Bounds on ground-state correlations in the Hubbard model on the triangular tube at n = 2/9

Spin-½ electrons move on an infinite one-dimensional lattice with sites A, B and C in each cell. Each cell's bonds, with the far end's cell offset in brackets, are of two types:
  α (legs): A–A(1), B–B(1), C–C(1), with t = 1
  β (rungs): A–B, A–C, B–C, with t = 0.5
Each site has four bonds.

  H = −Σ_bonds t T_ij + Σ_sites U d_i,

with T_ij = Σ_σ (c†_iσ c_jσ + h.c.), n_i = n_i↑ + n_i↓ and d_i = n_i↑ n_i↓. Here U = 6. There are n = 2/9 electrons per site, or 2/3 per cell, and e is the ground-state energy per site. What can be proved about ⟨d(A0)⟩ and ⟨S(A0)·S(B0)⟩, with S_i the spin at i, and about other local means, in any ground state averaged over the translations and point symmetries of H? Sites are named by position, so B1 is site B of cell 1.

Bounds and proved ranges are rounded outwards (lower ends down, upper ends up). Percentages and ratios come from the printed numbers.

Averaging also over spin rotations changes none of the means bounded here. The state's expectation values (moments) have the given density, and obey four more kinds of constraint. Minimizing and maximizing a mean over all symmetric moments that do so is a semidefinite program, whose dual certifies the range.

Positivity: ⟨O†O⟩ ≥ 0 for every O on one bond, and for all linear combinations of the following. Operators are taken from windows: those of radius 0 to 3, counted in bonds, around the sites A0 B0 hold 2, 7, 13 and 19 sites. The largest supplies c_i; b_i. That of radius 1 supplies S_i; {n_i, n_i²}; c_i c_i; c†_i c_j; c_i c_j; ñ_i c_j; S_i c_j; c†_i c_j c_j; S_i S_j; S_i c_l. Here a pair i, j is a bond; l is two bonds from i; ñ_i = n_i − 1; b_iσ = (2n_i,−σ − 1)c_iσ. Adjoints and all spin components are included. Positivity is also imposed for all O on the sites A0 B0 A1 B1. These involve 848 moments and give e ≥ −0.5746.

Energy: a ground state lies below every trial state. Uncorrelated sites, filled at random so as to minimize just the on-site terms, have energy 0. A Hartree–Fock state with no appreciable local spins and about equal densities on all sites gives e ≤ −0.5156. Matrix-product states of bond dimension 16, 40 and 100 give e ≤ −0.5487, −0.5534 and −0.5545. So the moments' energy is held below −0.5545.

Stationarity: ⟨[H, O]⟩ = 0 for every number-conserving O. A search among O of low degree gave eleven independent equations with no new moments, raising the bound to −0.5743. Examples follow. We write P_ij = c†_i↑ c†_i↓ c_j↓ c_j↑ + h.c., X_ij = Σ_σ (c†_iσ c_jσ + h.c.) n_i,−σ, Y_ij = Σ_σ (c†_iσ c_jσ + h.c.)(n_i,−σ − n_j,−σ)², S_ij = ½ c†_i σ c_j + h.c. (σ being the Pauli matrices) and R_kij = c†_k↑ c†_k↓ (c_i↓ c_j↑ + c_j↓ c_i↑) + h.c.
O = Σ_σ n_i,−σ c†_iσ c_jσ − h.c., with i = B0, j = A0, gives after merging equivalent terms
  2⟨d(A0)⟩ − 0.5⟨n(A0) n(B0)⟩ + 2⟨S(A0)·S(B0)⟩ + ⟨P(A0,B0)⟩ + 0.5⟨X(A0,B0)⟩ + 3⟨Y(A0,B0)⟩ + 2⟨X(A0,B1)⟩ − 0.25⟨n(A0) T(B0,C0)⟩ + ⟨S(A0)·S(B0,C0)⟩ + 0.5⟨R(A0,B0,C0)⟩ − ⟨n(B0) T(A0,B1)⟩ + 4⟨S(B0)·S(A0,B1)⟩ + 2⟨R(B0,A0,B1)⟩ = 0.
From the best trial state's unrounded means these terms are about 0.0052, −0.0138, −0.0412, 0.0052, 0.0120, 0.1439, 0.0413, −0.0138, −0.0413, 0.0120, −0.0376, −0.1134 and 0.0414, with sum −0.0001. Without stationarity, the moments found at the lowest and highest ⟨d(A0)⟩ make it −0.17 and 0.20.
O = Σ_σ n_i,−σ c†_iσ c_jσ − h.c., with i = A2, j = A1, gives after merging equivalent terms
  4⟨d(A1)⟩ − ⟨n(A1) n(A2)⟩ + 4⟨S(A1)·S(A2)⟩ + 2⟨P(A1,A2)⟩ + 3⟨Y(A1,A2)⟩ + ⟨X(A1,B2)⟩ + ⟨X(A0,A2)⟩ − 0.5⟨n(A2) T(A1,B2)⟩ + 2⟨S(A2)·S(A1,B2)⟩ + ⟨R(A2,A1,B2)⟩ − 0.5⟨n(A2) T(A1,A3)⟩ + 2⟨S(A2)·S(A1,A3)⟩ + ⟨R(A2,A1,A3)⟩ = 0.
From the best trial state's unrounded means these terms are about 0.01048, −0.02844, −0.03728, 0.00712, 0.09828, 0.02067, 0.00949, −0.01881, −0.05670, 0.02072, −0.00034, −0.04098 and 0.01537, with sum −0.00042. Without stationarity, the moments found at the lowest and highest ⟨d(A0)⟩ make it −0.07 and 0.15.

Stability: the state is a ground state of H − μN for some chemical potential μ, so ⟨O†[H − μN, O]⟩ ≥ 0. This is imposed for linear combinations of one-site operators from the window of radius 1. Since μ is unknown, they have to conserve N. For Hermitian O it is the sum rule ⟨[O, [H, O]]⟩ ≥ 0:
  O = d(A0) gives ⟨X(A0,B0)⟩ + 2⟨X(A0,A1)⟩ ≥ 0;
  O = n(A0) gives ⟨T(A0,B0)⟩ + 2⟨T(A0,A1)⟩ ≥ 0.

The table has the proved ranges as constraints are added, and then as some are weakened again.
constraints | ⟨d(A0)⟩ | ⟨S(A0)·S(B0)⟩ | seconds
single bonds and energy | 0.0000 to 0.0187 | −0.1122 to 0.0281 | 0.1
positivity and energy | 0.0000 to 0.0081 | −0.0365 to −0.0011 | 12
+ stationarity | 0.0006 to 0.0052 | −0.0328 to −0.0022 | 11
+ stability | 0.0006 to 0.0052 | −0.0328 to −0.0022 | 11
all four, with the mean-field ceiling −0.5156 | 0.0000 to 0.0096 | −0.0423 to 0.0144 | 9
no energy ceiling | 0.0000 to 0.1112 | −0.0824 to 0.0556 | 7
no energy ceiling and no stability | 0.0000 to 0.1112 | −0.0828 to 0.0556 | 7
For ⟨d(A0)⟩, stationarity narrows the range by 43%. With no ceiling it is 24 times as wide. For ⟨S(A0)·S(B0)⟩, stationarity narrows the range by 14%. With no ceiling it is 4.5 times as wide.

With all constraints, the proved ranges are these, beside uncertified values.
mean | bonds apart | proved range | best trial state | mean field
⟨d(A0)⟩ | 0 | 0.0006 to 0.0052 | 0.0026 | 0.0124
⟨T(A0,B0)⟩ | 1 | 0.319 to 0.438 | 0.422 | 0.444
⟨T(A0,A1)⟩ | 1 | 0.345 to 0.404 | 0.359 | 0.368
⟨T(A0,A2)⟩ | 2 | 0.125 to 0.304 | 0.177 | 0.184
⟨T(A0,B1)⟩ | 2 | 0.279 to 0.372 | 0.347 | 0.368
⟨S(A0)·S(B0)⟩ | 1 | −0.0328 to −0.0022 | −0.0206 | −0.0185
⟨S(A0)·S(A1)⟩ | 1 | −0.024 to 0.003 | −0.009 | −0.013
⟨S(A0)·S(A2)⟩ | 2 | −0.042 to 0.021 | −0.003 | −0.003
⟨S(A0)·S(B1)⟩ | 2 | −0.030 to 0.000 | −0.016 | −0.013
⟨n(A0) n(A1)⟩ | 1 | 0.003 to 0.051 | 0.028 | 0.033
⟨n(A0) n(B0)⟩ | 1 | 0.011 to 0.055 | 0.028 | 0.025
⟨n(A0) n(B1)⟩ | 2 | 0.015 to 0.070 | 0.037 | 0.033
⟨n(A0) n(A2)⟩ | 2 | 0.000 to 0.117 | 0.045 | 0.045
⟨P(A0,B0)⟩ | 1 | −0.0003 to 0.0098 | 0.0052 | 0.0247
⟨P(A0,A1)⟩ | 1 | −0.003 to 0.010 | 0.004 | 0.017

The sign of the spin correlation is antiferromagnetic for ⟨S(A0)·S(B0)⟩, and left open for ⟨S(A0)·S(A1)⟩, ⟨S(A0)·S(A2)⟩ and ⟨S(A0)·S(B1)⟩. The ranges exclude the mean-field value of ⟨d(A0)⟩, ⟨T(A0,B0)⟩, ⟨P(A0,B0)⟩ and ⟨P(A0,A1)⟩. The energy itself is known to 3.6% of the 0.5545 gained over the uncorrelated sites: −0.5743 ≤ e ≤ −0.5545.